Moment hierarchy for the spin-1/2 Heisenberg model on the pendant-spin prismatic pentagonal lattice, J = (1, 1, 1, 1, 1)

Spins 1/2 sit on the infinite prismatic pentagonal lattice with one extra site hanging from every site. Its 2D cell has six sites (A, B1, B2, C1, C2, D), and B2(−1,0) is B2 shifted by (−1,0) cells. Each cell's eight bonds form five symmetry classes:
class 1, J₁ = 1: B1–B2, B1–B2(−1,0) (making chains)
class 2, J₂ = 1: A–B1, A–B2(0,−1) (making three-site paths)
class 3, J₃ = 1: A–A(1,0) (making chains)
class 4, J₄ = 1: B1–C1, B2–C2 (to the pendant sites, making dimers)
class 5, J₅ = 1: A–D (to the pendant sites, making dimers)
H = Σ J Sᵢ·Sⱼ counts each bond once, with ħ = 1. Bound the ground-state energy per site, e.

Bounds and proved ranges are rounded outwards (lower ends down, upper ends up), and a tiny safety margin can shift even round values. Gaps and percentages come from the printed numbers.

Let c₁, c₂, c₃, c₄, c₅ be the means of ⟨S·S⟩ over each class. Then e = (1/3)c₁ + (1/3)c₂ + (1/6)c₃ + (1/3)c₄ + (1/6)c₅. Squares give a first bound. Their four-spin terms cancel by S×S = iS, and an unbonded pair is given its extreme S·S.
Let S be A's spin, and L₂ the sum over B1, B2(0,−1), L₃ the sum over A(1,0), A(−1,0) and L₅ the spin of D. For U = −2.03 S − 0.2 L₂ − 0.21 L₃ − 0.5 L₅ + iS×(0.41 L₂ + 0.42 L₃ + L₅) and V = 1.01 + S·(0.41 L₂ + 0.42 L₃ + L₅),
  0 ≤ U†·U + V² = 4.110775 + 2.9727 S·L₂ + 3.0534 S·L₃ + 6.11 S·L₅ + 0.166075 L₂² + 0.3423 L₂·L₃ + 0.815 L₂·L₅ + 0.1764 L₃² + 0.84 L₃·L₅ + L₅².
On average S·L₂ = 2c₂, S·L₃ = 2c₃, S·L₅ = c₅, L₂² ≤ 2, L₂·L₃ ≤ 1, L₂·L₅ ≤ 0.5, L₃² ≤ 2, L₃·L₅ ≤ 0.5 and L₅² = 0.75, so 5.9454 c₂ + 6.1068 c₃ + 6.11 c₅ ≥ −6.715525.
Let S be B1's spin, and L₁ the sum over B2, B2(−1,0), L₂ the spin of A and L₄ the spin of C1. For U = −1.87 S − 0.21 L₁ − 0.21 L₂ − 0.5 L₄ + iS×(0.41 L₁ + 0.43 L₂ + L₄) and V = 0.94 + S·(0.41 L₁ + 0.43 L₂ + L₄),
  0 ≤ U†·U + V² = 3.506275 + 2.7493 S·L₁ + 2.8365 S·L₂ + 5.49 S·L₄ + 0.170175 L₁² + 0.35265 L₁·L₂ + 0.825 L₁·L₄ + 0.182775 L₂² + 0.855 L₂·L₄ + L₄².
On average S·L₁ = 2c₁, S·L₂ = c₂, S·L₄ = c₄, L₁² ≤ 2, L₁·L₂ ≤ 0.5, L₁·L₄ ≤ 0.5, L₂² = 0.75, L₂·L₄ ≤ 0.25 and L₄² = 0.75, so 5.4986 c₁ + 2.8365 c₂ + 5.49 c₄ ≥ −177161/32000.
Multiplying by 0.02728 and 0.06062 and adding gives e ≥ −0.51881 + R, with the remainder R = 0.000009 c₁ − 0.00081 c₂ + 0.00008 c₃ + 0.00053 c₄ − 0.00002 c₅ (rounded away from zero). Since c₁ ≥ −3/4, c₂ ≤ 1/4, c₃ ≥ −3/4, c₄ ≥ −3/4 and c₅ ≤ 1/4, R ≥ −0.00068. So e ≥ −0.5195.

Any state bounds e from above. These repeat a unit along the given cell vectors, perhaps with commuting or disjoint gates on top, so that interval arithmetic can evaluate them on the infinite lattice.
optimized unit | repeated by | e ≤
24 unentangled spins | (2,0) (0,2) | −0.2845
24 spins with 32 commuting gates exp(−iθSᶻSᶻ), one a bond, in local axes | (2,0) (0,2) | −0.4118
one 16-site and one 8-site cluster | (2,0) (1,−2) | −0.4283
one 12-site cluster joined by two 4-site gates | (2,0) (1,−1) | −0.4469

The matrix ⟨P†Q⟩ over any list of operators is positive semidefinite in every state. A ground state averaged over symmetries keeps its energy, so entries can be equated under translations and 4 point operations, and many vanish or coincide by spin symmetries and time reversal. Optimizing over the remaining entries, or moments, is a semidefinite program, whose dual certificate is verified in interval arithmetic. Lists are centred on A, B1, C1 and D, with 1 included, and reach is the sum of an operator's sites' distances from the centre, in bonds. For example, with A, B1, A(1,0) as sites 0 to 2, the matrix's real part, summed over components, includes
P \ Q | S₀ | S₁ | S₂ | iS₀×S₁ | iS₀×S₂
S₀ | 3/4 | c₂ | c₃ | −c₂ | −c₃
S₁ | c₂ | 3/4 | ⟨S₁·S₂⟩ | c₂ | 0
S₂ | c₃ | ⟨S₁·S₂⟩ | 3/4 | 0 | c₃
iS₀×S₁ | −c₂ | c₂ | 0 | 3/8 − (1/2)c₂ | (1/2)⟨S₁·S₂⟩
iS₀×S₂ | −c₃ | 0 | c₃ | (1/2)⟨S₁·S₂⟩ | 3/8 − (1/2)c₃

rung | operators added (how many at each centre) | moments | e ≥ | relative gap to −0.4469 | uncertified c₁, c₂, c₃, c₄, c₅ | seconds
1 | Sᵢ to reach 1 (6+5+2+2) | 14 | −1.0001 | 124% | −0.75, −0.75, −0.75, −0.75, −0.75 | <0.1
2 | Sᵢ to reach 3 (44+34+15+20) | 135 | −0.8555 | 91% | −0.63, −0.55, −0.53, −0.75, −0.75 | <0.1
3 | Sᵢ·Sⱼ on bonds to reach 4 (23+17+4+5) | 201 | −0.6059 | 36% | −0.39, −0.35, −0.35, −0.60, −0.59 | <0.1
4 | Sᵢ×Sⱼ on bonds to reach 4 (23+17+4+5) | 329 | −0.4709 | 5.4% | −0.24, −0.23, −0.22, −0.57, −0.53 | 0.1
5 | rank-2 SᵢSⱼ on bonds to reach 4 (23+17+4+5) | 329 | −0.4709 | 5.4% | −0.24, −0.23, −0.22, −0.57, −0.53 | 0.2
6 | products of spins two steps apart to reach 3 (96+66+9+12) | 973 | −0.4690 | 4.9% | −0.23, −0.22, −0.22, −0.58, −0.54 | 0.7
7 | three-spin products to reach 2 (40+24+0+0) | 1171 | −0.4679 | 4.7% | −0.22, −0.22, −0.21, −0.58, −0.54 | 2
8 | Sᵢ to reach 4 (76+63+34+44); Sᵢ·Sⱼ on bonds to reach 8 (93+77+40+53); Sᵢ×Sⱼ on bonds to reach 8 (93+77+40+53); rank-2 SᵢSⱼ on bonds to reach 8 (93+77+40+53); three-spin products to reach 3 (96+64+12+16) | 4495 | −0.4630 | 3.6% | −0.21, −0.21, −0.20, −0.59, −0.56 | 30
Rank 2 is the symmetric traceless part of the tensor product, and pairs two steps apart get all three products. Three-spin products live on connected triples, as Sᵢ(Sⱼ·Sₖ) and Sᵢ·(Sⱼ×Sₖ). The levels of a three-arm star require 2c₂ + c₅ ≥ −1.25, but rungs 1, 2 and 3 have −2.25, −1.85 and −1.29. Rung 4 has −0.99.

Starting from rung 7's −0.4679, each group of operators is either dropped or extended by one shell, and the extensions' gains were used to choose rung 8:
operators | e ≥ if dropped | next reach (how many) | moments | e ≥ if extended
Sᵢ | −0.4760 | 4 (76+63+34+44) | 1800 | −0.4669
Sᵢ·Sⱼ on bonds | −0.4680 | 5 (47+36+14+19) | 1434 | −0.4678
Sᵢ×Sⱼ on bonds | −0.4745 | 5 (47+36+14+19) | 1691 | −0.4655
rank-2 SᵢSⱼ on bonds | −0.4679 | 5 (47+36+14+19) | 1954 | −0.4679
products of spins two steps apart | −0.4700 | 4 (222+159+48+72) | 2922 | −0.4671
three-spin products | −0.4690 | 3 (96+64+12+16) | 1422 | −0.4663
Dropping Sᵢ costs most, 0.0081 or 39% of that rung's gap. Of the extensions that were run, that of Sᵢ×Sⱼ on bonds gains most, 0.0024 or 11% of that rung's gap. Adding Sᵢ·Sⱼ on bonds gained 0.2496 at first, but only 0.0001 of that is lost by dropping them now.

Rung 8 raises the −0.5195 worked out above to −0.4630, with a separate certificate that isn't printed. So −0.4630 ≤ e ≤ −0.4469, which is 0.1624 to 0.1785 below the unentangled state's −0.2845. Diagonalizing 18 sites with periods (2,−1) (1,1) gives an uncertified −0.4578. Minimizing and maximizing a mean under rung 7 and e ≤ −0.4469 bounds it too.
symmetry-averaged mean | rung 8, uncertified | best trial state | proved range
c₁ | −0.213 | −0.174 | −0.375 to −0.054
c₂ | −0.206 | −0.175 | −0.378 to −0.048
c₃ | −0.201 | −0.092 | not run
c₄ | −0.591 | −0.632 | not run
c₅ | −0.556 | −0.626 | −0.719 to −0.256
S·S on A–C1 (2 steps) | 0.159 | not run | −0.018 to 0.242
S·S on A–D(1,0) (2 steps) | 0.156 | not run | −0.100 to 0.247
S·S on A–C2 (3 steps) | −0.054 | not run | −0.230 to 0.105
S·S on A–C1(1,0) (3 steps) | −0.042 | not run | not run
S·S on A–C2(1,0) (4 steps) | 0.013 | not run | not run

At other values of the spin S, rung 7 and a state with commuting gates, its repeating unit and angles chosen afresh for each row, give these bounds, beside the rung's uncertified means, all divided by S²:
S | e/S² ≥ | e/S² ≤ | relative gap | c₁ | c₂ | c₃ | c₄ | c₅ | S·S on A–C1
1 | −1.4855 | −1.3585 | 9.3% | −0.92 | −0.86 | −0.81 | −1.53 | −1.47 | 0.73
3/2 | −1.3638 | −1.2808 | 6.5% | −0.90 | −0.83 | −0.78 | −1.33 | −1.29 | 0.74
2 | −1.3049 | −1.2434 | 4.9% | −0.89 | −0.80 | −0.76 | −1.24 | −1.21 | 0.74
5/2 | −1.2703 | −1.2216 | 4.0% | −0.88 | −0.79 | −0.75 | −1.18 | −1.17 | 0.74
3 | −1.2476 | −1.2073 | 3.3% | −0.87 | −0.78 | −0.74 | −1.15 | −1.14 | 0.73